Testing a trial state with one node for a well between two plateaus

(a) A particle on the line has H = −d²/dx² + V with V = 60 tanh⁴x − (1/4) tanh³x (ħ²/2m = 1). E₀ < E₁ < … are its levels. Put t = tanh x ∈ (−1, 1), so that t′ = 1 − t² and V = 60t⁴ − t³/4, which tends to 241/4 on the left and 239/4 on the right. The state ψ = (1/5 + t)φ with φ = sech⁵x has as many nodes as the eigenfunction of E₁, and mean energy C. Prove or refute the claim E₁ ≤ C.
(b) A particle on the line has H = −d²/dx² + V with V = 60 tanh⁴x − 9 tanh³x (ħ²/2m = 1). Put t = tanh x ∈ (−1, 1), so that t′ = 1 − t² and V = 60t⁴ − 9t³, which tends to 69 on the left and 51 on the right. The state ψ = (1/6 + t)φ with φ = e^(x/2) sech⁵x has as many nodes as the eigenfunction of E₁, and mean energy C. The rest is as in (a).

Bounds are rounded outwards (lower ones down, upper ones up), and C is rounded towards E₁. Gaps and percentages come from the rounded numbers as printed.

(a) The variational principle covers the trial state only if it is orthogonal to the exact lowest state. Here ψ′/φ = −6t² − t + 1. Averaging over the normalized φ², (n + 10)⟨tⁿ⁺¹⟩ = n⟨tⁿ⁻¹⟩, so ⟨t⟩ = 0, ⟨t²⟩ = 1/11, ⟨t³⟩ = 0, ⟨t⁴⟩ = 3/143, ⟨t⁵⟩ = 0 and ⟨t⁶⟩ = 1/143. Then
  norm = ⟨t² + 2t/5 + 1/25⟩ = 1/11 + 1/25 = 36/275
  kinetic = ⟨36t⁴ + 12t³ − 11t² − 2t + 1⟩ = 108/143 − 1 + 1 = 108/143
  potential = ⟨60t⁶ + 95t⁵/4 + 23t⁴/10 − t³/100⟩ = 60/143 + 69/1430 = 669/1430
so C = (108/143 + 669/1430)/(36/275) = 2915/312 < 9.35.

The Rosen–Morse potential V₀ = 30t² has levels eₙ = 30 − (5 − n)² while 5 − n > 0, and a continuum from 30. Since
  V − V₀ + 31/8 = 60t⁴ − t³/4 − 30t² + 31/8 = (t + 1/2)²[60(t − 241/480)² + 263/3840] + (9/160)(t − 7/6)² ≥ 0
min–max gives E₁ ≥ 14 − 31/8 = 81/8. That exceeds C, so the claim is false.

A second Ritz value is always an upper bound. Take φ = sech⁵x and the orthogonal χ = tφ. Matrix elements are taken as (g, Hh) = ∫(g′h′ + Vgh). Averaging over the normalized φ², (n + 10)⟨tⁿ⁺¹⟩ = n⟨tⁿ⁻¹⟩, so ⟨t⟩ = 0, ⟨t²⟩ = 1/11, ⟨t³⟩ = 0, ⟨t⁴⟩ = 3/143, ⟨t⁵⟩ = 0 and ⟨t⁶⟩ = 1/143. Then
  (φ, Hφ) = ⟨60t⁴ − t³/4 + 25t²⟩ = 180/143 + 25/11 = 505/143
  (φ, Hχ) = ⟨60t⁵ − t⁴/4 + 30t³ − 5t⟩ = −3/572
  (χ, Hχ) = ⟨60t⁶ − t⁵/4 + 36t⁴ − 12t² + 1⟩ = 60/143 + 108/143 − 12/11 + 1 = 155/143
  ‖χ‖² = ⟨t²⟩ = 1/11
The Ritz values solve (E − 505/143)(E − 155/13) = 9/29744, so E₀ ≤ 85/11 − √((600/143)² + 9/29744) < 3.54 and E₁ ≤ 85/11 + √((600/143)² + 9/29744) < 11.93.

So 10.12 ≤ E₁ ≤ 11.93, a gap of 22% of the spacing E₁ − E₀ (8.33). Numerically (uncertified) E₁ ≈ 11.804. On the same scale the lower bound misses it by 20%, and the upper by 1.5%.

(b) Here ψ′/φ = −6t² − t/3 + 13/12. Averaging over the normalized φ², (n + 10)⟨tⁿ⁺¹⟩ = n⟨tⁿ⁻¹⟩ + ⟨tⁿ⟩, so ⟨t⟩ = 1/10, ⟨t²⟩ = 1/10, ⟨t³⟩ = 1/40, ⟨t⁴⟩ = 1/40, ⟨t⁵⟩ = 1/112 and ⟨t⁶⟩ = 1/112. Then
  norm = ⟨t² + t/3 + 1/36⟩ = 1/10 + 1/30 + 1/36 = 29/180
  kinetic = ⟨36t⁴ + 4t³ − 116t²/9 − 13t/18 + 169/144⟩ = 9/10 + 1/10 − 58/45 − 13/180 + 169/144 = 13/16
  potential = ⟨60t⁶ + 11t⁵ − 4t⁴/3 − t³/4⟩ = 15/28 + 11/112 − 1/30 − 1/160 = 1997/3360
so C = (13/16 + 1997/3360)/(29/180) = 489/56 < 8.74.

The Rosen–Morse potential V₀ = 143t²/4 − 11t/4 has levels eₙ = 143/4 − (11/2 − n)² − (121/64)/(11/2 − n)² while 11/2 − n > √22/4, and a continuum from 33. Since
  V − V₀ + 28/5 = 60t⁴ − 9t³ − 143t²/4 + 11t/4 + 28/5 = 60(t² − 3t/40 − 3/10)² + (t + 1)(11/80 − 7t/80) + 1/16 ≥ 0
min–max gives E₁ ≥ 19967/1296 − 28/5 = 63547/6480. That exceeds C, so the claim is false.

Take φ = e^(x/2) sech⁵x and the orthogonal χ = (t − 1/10)φ. Averaging over the normalized φ², (n + 10)⟨tⁿ⁺¹⟩ = n⟨tⁿ⁻¹⟩ + ⟨tⁿ⟩, so ⟨t⟩ = 1/10, ⟨t²⟩ = 1/10, ⟨t³⟩ = 1/40, ⟨t⁴⟩ = 1/40, ⟨t⁵⟩ = 1/112 and ⟨t⁶⟩ = 1/112. Then
  (φ, Hφ) = ⟨60t⁴ − 9t³ + 25t² − 5t + 1/4⟩ = 3/2 − 9/40 + 5/2 − 1/2 + 1/4 = 141/40
  (φ, Hχ) = ⟨60t⁵ − 15t⁴ + 309t³/10 − 8t² − 17t/4 + 19/40⟩ = 15/28 − 3/8 + 309/400 − 4/5 − 17/40 + 19/40 = 513/2800
  (χ, Hχ) = ⟨60t⁶ − 21t⁵ + 192t⁴/5 − 1209t³/100 − 52t²/5 + 19t/10 + 361/400⟩ = 15/28 − 3/16 + 24/25 − 1209/4000 − 26/25 + 19/100 + 361/400 = 29637/28000
  ‖χ‖² = ⟨t² − t/5 + 1/100⟩ = 1/10 − 1/50 + 1/100 = 9/100
The Ritz values solve (E − 141/40)(E − 3293/280) = 29241/78400, so E₀ ≤ 107/14 − √((1153/280)² + 29241/78400) < 3.48 and E₁ ≤ 107/14 + √((1153/280)² + 29241/78400) < 11.81.

So 9.80 ≤ E₁ ≤ 11.81, a gap of 24% of the spacing E₁ − E₀ (8.22). Numerically (uncertified) E₁ ≈ 11.636. On the same scale the lower bound misses it by 22%, and the upper by 2.1%.